Where are the electrons of Np²¹⁺?

The neptunium ion Np²¹⁺ has 72 electrons and a fixed nucleus, with H = Σᵢ(−½∇ᵢ² − 93/rᵢ) + W (continuum, nonrelativistic, atomic units), where W sums 1/rᵢⱼ over 2556 pairs. Let n count the electrons within R of the nucleus. Bound ⟨n⟩ in an exact ground state, of energy E, for R = 0.022, 0.073, 0.19, 0.56 and 1.1 bohr.

Bounds are rounded outwards (lower ones down, upper ones up). The gap and percentages come from the printed numbers.

The Hartree–Fock determinant [Xe] 4f¹⁴ 5d⁴ ⁵D gives E ≤ −26178. So for any number t, a lower bound L on H + tn gives, in the ground state, t⟨n⟩ ≥ L − E ≥ L + 26178. Smearing the 72 electrons to Gaussians of width s lowers their repulsion, and their difference from a screening charge (charges q shaped like exp(−r²/a²)) has a positive Coulomb energy. Dropping that square gives Onsager's inequality W ≥ Σᵢu(rᵢ) − D, with u(r) = maxₛ[Σq erf(r/√(a² + s²))/r − 1/(√(2π)s)] and D = ΣΣqq′/√(π(a² + a′²)). That leaves independent electrons, whose lowest levels we add up. At t = 0, (q, a) = (3.5, 0.022), (13.4, 0.077), (32.4, 0.23), (22.5, 0.53) gives D ≤ 8815.33 (the unrounded sum of self-energies near 222, 930, 1821, 381 and cross terms near 661, 554, 168, 2020, 635, 1424). At a few radii, with one term for each Gaussian and the smeared electron's self-energy last, adding the terms as rounded:

r | best s | u(r) | screened charge 93 − ru
0.01 | 0.012 | 150 + 193 + 159 + 48 − 33 = 517 | 87.8
0.03 | 0.017 | 102 + 183 + 158 + 48 − 23 = 468 | 79.0
0.1 | 0.035 | 35.0 + 121.3 + 148.0 + 47.2 − 11.4 = 340.1 | 59.0
0.3 | 0.084 | 11.7 + 44.7 + 99.0 + 42.8 − 4.7 = 193.5 | 35.0
1 | 0.34 | 3.50 + 13.40 + 32.38 + 21.94 − 1.17 = 70.05 | 23.0

Lower bounds on the filled levels of −½∇² − 93/r + u are 1s² −3823.89, 2s² −684.78, 2p⁶ −665.10, 3s² −188.51, 3p⁶ −178.52, 3d¹⁰ −159.43, 4s² −61.64, 4p⁶ −56.91, 4d¹⁰ −47.95, 4f¹⁴ −35.51, 5s² −26.09, 5p⁶ −24.09, 5d⁴ −20.45, so E ≥ −17770.28 − 8815.33 ≥ −26586. That gap, 408 or 1.6% of the upper bound's size, gets divided by t, so t can't be small, while a large t distorts the atom.

The term tn is a barrier of radius R for t > 0, which bounds the count from below, and a well for t < 0, which bounds it from above. The screening is refitted each time. The table has the best t tried from a round series, and, if that gives information, a smaller and a larger one.

R | t | L | count
0.022 | 1000 | −24642 | ≥ 1.5
0.022 | 2000 | −22928 | ≥ 1.6
0.022 | 5000 | −19595 | ≥ 1.3
0.022 | −700 | −28095 | ≤ 2.8
0.022 | −1500 | −29997 | ≤ 2.6
0.022 | −3000 | −34263 | ≤ 2.7
0.073 | 150 | −25144 | ≥ 6.8
0.073 | 300 | −23821 | ≥ 7.8
0.073 | 700 | −20990 | ≥ 7.4
0.073 | −150 | −28157 | ≤ 13.2
0.073 | −300 | −29875 | ≤ 12.4
0.073 | −700 | −35327 | ≤ 13.1
0.19 | 70 | −24723 | ≥ 20.7
0.19 | 150 | −22849 | ≥ 22.1
0.19 | 300 | −20381 | ≥ 19.3
0.19 | −50 | −28042 | ≤ 37.3
0.19 | −100 | −29635 | ≤ 34.6
0.19 | −200 | −33284 | ≤ 35.6
0.56 | 20 | −25404 | ≥ 38.7
0.56 | 50 | −23860 | ≥ 46.3
0.56 | 100 | −22005 | ≥ 41.7
0.56 | −50 | −29810 | ≤ 72.7 (no information)
0.56 | −100 | −33294 | ≤ 71.2
0.56 | −200 | −40434 | ≤ 71.3
1.1 | 20 | −25225 | ≥ 47.6
1.1 | 50 | −23482 | ≥ 53.9
1.1 | 100 | −21302 | ≥ 48.7
1.1 | −700 | −76971 | ≤ 72.6 (no information)

For the barrier of height 300 and radius 0.073, (q, a) = (3.2, 0.022), (12.3, 0.085), (33, 0.23), (23.2, 0.55) gives D ≤ 8244.37 and, per electron, the lower bounds 1s² −3563.93, 2s² −544.16, 2p⁶ −484.16, 3s² −166.35, 3p⁶ −155.50, 3d¹⁰ −149.18, 4s² −57.15, 4p⁶ −52.75, 4d¹⁰ −45.74, 4f¹⁴ −38.62, 5s² −24.94, 5p⁶ −23.09, 5d⁴ −19.93, so H + tn ≥ −15575.66 − 8244.37 ≥ −23821. Hence ⟨n⟩ ≥ (−23821 + 26178)/300 ≥ 7.8.

For the well of depth 300 and radius 0.073, (q, a) = (3, 0.02), (15, 0.067), (30.3, 0.22), (23.5, 0.5) gives D ≤ 9463.53 and, per electron, the lower bounds 1s² −4083.06, 2p⁶ −879.43, 2s² −862.83, 3s² −203.28, 3p⁶ −191.63, 3d¹⁰ −190.49, 4s² −64.35, 4p⁶ −59.31, 4d¹⁰ −54.73, 4f¹⁴ −32.85, 5s² −26.75, 5p⁶ −24.67, 5d⁴ −22.12, so H + tn ≥ −20411.36 − 9463.53 ≥ −29875. Hence ⟨n⟩ ≤ (−29875 + 26178)/(−300) ≤ 12.4.

Taking the best rows, and that the count lies between 0 and 72:

R | subshells with ⟨r⟩ < R | determinant's count | certified count | enclosed charge 93 − ⟨n⟩
0.022 | 1s | 2.1 | 1.6 to 2.6 | 90.4 to 91.4
0.073 | 1s 2s 2p | 9.9 | 7.8 to 12.4 | 80.6 to 85.2
0.19 | 1s 2s 2p 3s 3p 3d | 27.6 | 22.1 to 34.6 | 58.4 to 70.9
0.56 | 1s 2s 2p 3s 3p 3d 4s 4p 4d 4f | 60.1 | 46.3 to 71.2 | 21.8 to 46.7
1.1 | 1s 2s 2p 3s 3p 3d 4s 4p 4d 4f 5s 5p 5d | 71.2 | 53.9 to 72.0 | 21.0 to 39.1

The intervals span 48%, 46%, 45%, 41% and 25% of the determinant's counts. On average at most 18.1 electrons lie beyond 1.1 bohr.